The magnetization curve of a spin-½ Heisenberg strip with three sites, two squares and one hexagon per cell

Each cell n ∈ ℤ has spins aₙ, bₙ and cₙ of length ½ (ħ = 1), and

H = H₀ − h Sᶻ_total, with H₀ = Σₙ [2 (aₙ·bₙ + aₙ·bₙ₊₁ + bₙ·aₙ₊₁) + aₙ·cₙ + cₙ·aₙ₊₂].

Bound M, the ground state's Sᶻ per cell, for h ≥ 0.

Bounds on energies, M and h are rounded outwards (lower ones down, upper ones up). Widths come from the printed bounds.

Let e(h) be the ground-state energy per cell. At h = 2.4, the translates of

K = 1.5 a₂·b₂ + 0.5 a₃·b₃ + a₂·c₂ + c₁·a₃ + 2 a₂·b₃ + 1.25 b₁·a₂ + 0.75 b₂·a₃ − 1.25 aᶻ₂ − 1.15 aᶻ₃ − 0.25 bᶻ₁ − 0.9 bᶻ₂ − 1.25 bᶻ₃ − 2 cᶻ₁ − 0.4 cᶻ₂

add up to H. The lowest sectors of K begin at −3.450 for total Sᶻ = −½ (35 states), −3.985 for ½ (35), −4.3803 for 3/2 (21) and −4.157 for 5/2 (7). So e(2.4) ≥ −4.381.

Below, L ≤ e comes in the same way from clusters of up to ten spins, with the best added operator that cancels between translates. These are separate certificates, which are not printed, and L(2.4) = −3.977 improves on the bound from K. A matrix-product state with ⟨H₀⟩ ≤ ε and magnetization m (both rounded safely) gives e ≤ U = ε − hm, rounded up. Reversing all spins shows that M ≥ 0 for h > 0. A ground state at h is a trial state at h′, so (h′ − h)M ≤ U(h) − L(h′), and the best h′ on each side gives the last column. A cluster certificate proves M = 1.5 for h > 6.646.

h | ε | m | U | L | proved M
0 | −2.7128 | 0.5 | −2.7128 | −2.79 | within ±0.53
0.6 | −2.7128 | 0.5 | −3.0128 | −3.072 | 0.37 to 0.54
1.2 | −2.7128 | 0.5 | −3.3128 | −3.371 | 0.43 to 0.56
1.8 | −2.7128 | 0.5 | −3.6128 | −3.677 | 0.45 to 0.60
2.4 | −2.7128 | 0.5 | −3.9128 | −3.977 | 0.46 to 0.70
3 | −2.293 | 0.653 | −4.252 | −4.331 | 0.49 to 0.86
3.6 | −1.8643 | 0.7833 | −4.6841 | −4.768 | 0.58 to 0.97
4.2 | −1.4165 | 0.8983 | −5.1893 | −5.273 | 0.71 to 1.06
4.8 | −0.9167 | 1.0093 | −5.7613 | −5.846 | 0.82 to 1.17
5.4 | −0.3454 | 1.1213 | −6.4004 | −6.46 | 0.93 to 1.27
6 | 0.3431 | 1.242 | −7.1089 | −7.181 | 1.08 to 1.35
6.6 | 1.5612 | 1.4338 | −7.9018 | −7.913 | 1.20 to 1.497
7.2 | 2 | 1.5 | −8.8 | −8.8 | 1.5

The trial states stay at m ≈ 1/2 (1/3 of saturation) from h = 0 to 2.4, but with U − L up to 0.0772 there, M is held only loosely. The trial state at h = 0 has, averaged over n, ⟨aᶻₙ⟩ = −0.327, ⟨bᶻₙ⟩ = 0.363, ⟨cᶻₙ⟩ = 0.463, ⟨aₙ·bₙ⟩ = −0.372, ⟨aₙ·cₙ⟩ = −0.289, ⟨cₙ·aₙ₊₂⟩ = −0.289, ⟨aₙ·bₙ₊₁⟩ = −0.347 and ⟨bₙ·aₙ₊₁⟩ = −0.347.

At h = 1.2, the rows 0 and 2.4 give (−2.79 + 3.3128)/1.2 ≤ M ≤ (−3.3128 + 3.977)/1.2. That interval depends on the cluster (a run of sites in the order a₁, b₁, c₁, a₂, …) as follows.

best of up to three clusters of each length, by the sum of both L | L(0) | L(2.4) | M(1.2) | width, as a part of saturation | time
c₁…b₃ | −3.491 | −4.691 | 0 to 1.15 | 77% | 0.1 s
a₁…a₃ | −3.308 | −4.046 | 0.004 to 0.62 | 41% | 0.2 s
a₁…b₃ | −3.07 | −4.03 | 0.20 to 0.60 | 27% | 0.5 s
c₁…b₄ | −2.821 | −4.021 | 0.40 to 0.60 | 13% | 2 s
first table (up to 10 spins) | −2.79 | −3.977 | 0.43 to 0.56 | 8.7% | 12 s

The rounded table can't prove an exactly flat plateau, but it limits how wide one can be. A state of magnetization M has ⟨H₀⟩ ≥ L + hM for every row of the first table. To be a ground state it must lie at or below every trial energy, which is possible only between the fields listed here for chosen values of M.

M | ⟨H₀⟩ ≥ | lowest h | highest h
0 | −2.79 | 0 | (−2.7128 + 2.79)/0.5 ≤ 0.16
1/2 | −2.771 | 0 | (−2.293 + 2.771)/(0.653 − 0.5) ≤ 3.13
1 | −1.046 | (−1.046 + 1.8643)/(1 − 0.7833) ≥ 3.77 | (0.3431 + 1.046)/(1.242 − 1) ≤ 5.75